Frustrating spins 1/2 and 3/2 on a triakis tetrahedron

Sites 1, 3, 5, 8 have spin s = 3/2; sites 2, 4, 6, 7 have spin s = 1/2. H = Σ J Sᵢ·Sⱼ over 18 bonds:
J = 1 on 1–2, 1–4, 1–7, 2–3, 2–8, 3–4, 3–6, 4–5, 5–6, 5–7, 6–8, 7–8
J = x on 2–4, 2–6, 2–7, 4–6, 4–7, 6–7
As x rises from 0, bound the first point x* at which the ground state's total spin changes.

Bounds are rounded outwards (lower ones down, upper ones up), and the intercepts and slopes of the states' lines are rounded up. Percentages come from the printed bounds.

Write H = A + xB. For x ≤ 0, Lieb–Mattis applies to the sublattices {1,3,5,8} and {2,4,6,7}, of spins 4×3/2 = 6 and 4×1/2 = 2, so S = 4. Let E be the lowest energy with S = 4, and F that of the other 8 sectors. Certified diagonalization (<0.1 s) gives, at x = 0:
S | multiplets | energy ≥ | slope ⟨B⟩ ≤
0 | 46 | −5.834 | 0.753
1 | 120 | −6.900 | 1.103
2 | 152 | −8.204 | 1.242
3 | 140 | −9.518 | 1.333
4 | 100 | −10.900 | 1.383
5 | 56 | −7.002 | 1.421
6 | 24 | −2.359 | 1.462
7 | 7 | 2.999 | 1.501
The one sector left out has energy ≥ 8.999.

Split B into solvable pieces, with S(…) summing spins:
  0.5 S(2,4,6,7)² ≥ 0
Subtract the squares' s(s+1) terms, 2×0.75 = 1.5. So B ≥ −1.5. By Weyl, F ≥ −9.518 − 1.5x while E's state at x = 0 gives E ≤ −10.899 + 1.383x, so x* ≥ 1.381/2.883 ≥ 0.479.

E and F are concave, so they lie above their chords and below their states' lines ⟨A⟩ + x⟨B⟩. The spin holds while one of E's lines is under F's chords, and has changed once one of F's lines is under E's chords. A coarse scan first finds the spin changed at x = 5, so start there.
x = 5: E ≥ −9.038 with line −3.724 − 1.062x, and F ≥ −9.174 (S = 0) with line −2.993 − 1.236x.
  −10.899 + 1.383x minus F's chord is −1.381 at 0 and 5.19 at 5, so x* ≥ 5×1.381/6.571 ≥ 1.05.
  −2.993 − 1.236x minus E's chord is 7.907 at 0 and −0.135 at 5, so x* ≤ 5×7.907/8.042 ≤ 4.92.
x = 3: E ≥ −7.817 with line −8.269 + 0.151x, and F ≥ −7.329 (S = 5) with line −5.416 − 0.637x.
  −10.899 + 1.383x minus F's chord is −1.381 at 0 and 0.579 at 3, so x* ≥ 3×1.381/1.96 ≥ 2.11.
  −2.993 − 1.236x minus E's chord is 1.116 at 3 and −0.135 at 5, so x* ≤ 3 + 2×1.116/1.251 ≤ 4.79.
x = 2.5: E ≥ −8.014 with line −9.572 + 0.624x, and F ≥ −7.177 (S = 3) with line −7.313 + 0.055x.
  [0, 2.5] is safe: at worst, where two of E's lines meet at 1.327/0.759, −8.481 < −7.881.
  [2.5, 3] is safe: at worst, at 3, −7.816 < −7.329.
  −8.269 + 0.151x minus F's chord is −0.487 at 3 and 1.66 at 5, so x* ≥ 3 + 2×0.487/2.147 ≥ 3.45.
x = 4: E ≥ −8.111 with line −5.471 − 0.659x, and F ≥ −8.044 (S = 3) with line −4.249 − 0.948x.
  [3, 4] is safe: at worst, at 4, −8.107 < −8.044.
  −5.471 − 0.659x minus F's chord is −0.063 at 4 and 0.408 at 5, so x* ≥ 4 + 1×0.063/0.471 ≥ 4.13.
  −2.993 − 1.236x minus E's chord is 0.174 at 4 and −0.135 at 5, so x* ≤ 4 + 1×0.174/0.309 ≤ 4.57.
x = 4.3: E ≥ −8.3345 with line −4.268 − 0.9456x, and F ≥ −8.3379 (S = 3) with line −3.9742 − 1.0147x.
  −5.471 − 0.659x minus F's chord is −0.063 at 4 and 0.0332 at 4.3, so x* ≥ 4 + 0.3×0.063/0.0962 ≥ 4.196.
  −3.9742 − 1.0147x minus E's chord is 0.078 at 4 and −0.00291 at 4.3, so x* ≤ 4 + 0.3×0.078/0.08091 ≤ 4.290.
x = 4.25: E ≥ −8.2921 with line −4.9467 − 0.7871x, and F ≥ −8.2874 (S = 3) with line −4.0176 − 1.0046x.
  [4, 4.25] is safe: at worst, at 4.25, −8.291 < −8.288.
  −4.9467 − 0.7871x minus F's chord is −0.004475 at 4.25 and 0.00667 at 4.3, so x* ≥ 4.25 + 0.05×0.004475/0.011145 ≥ 4.270.
  −4.0176 − 1.0046x minus E's chord is 0.00495 at 4.25 and −0.00288 at 4.3, so x* ≤ 4.25 + 0.05×0.00495/0.00783 ≤ 4.282.

So 4.270 ≤ x* ≤ 4.282. The width is 0.28% of the lower end, and Weyl's bound reached 11% of that end. To first order in x, S = 0 would cross at (−5.834 + 10.9)/(1.383 − 0.753) ≈ 8.04. Classical spins start to cant near 2.00. Further diagonalization finds a ground state with S = 3 at x = 4.3; S = 0 at x = 5 and 10.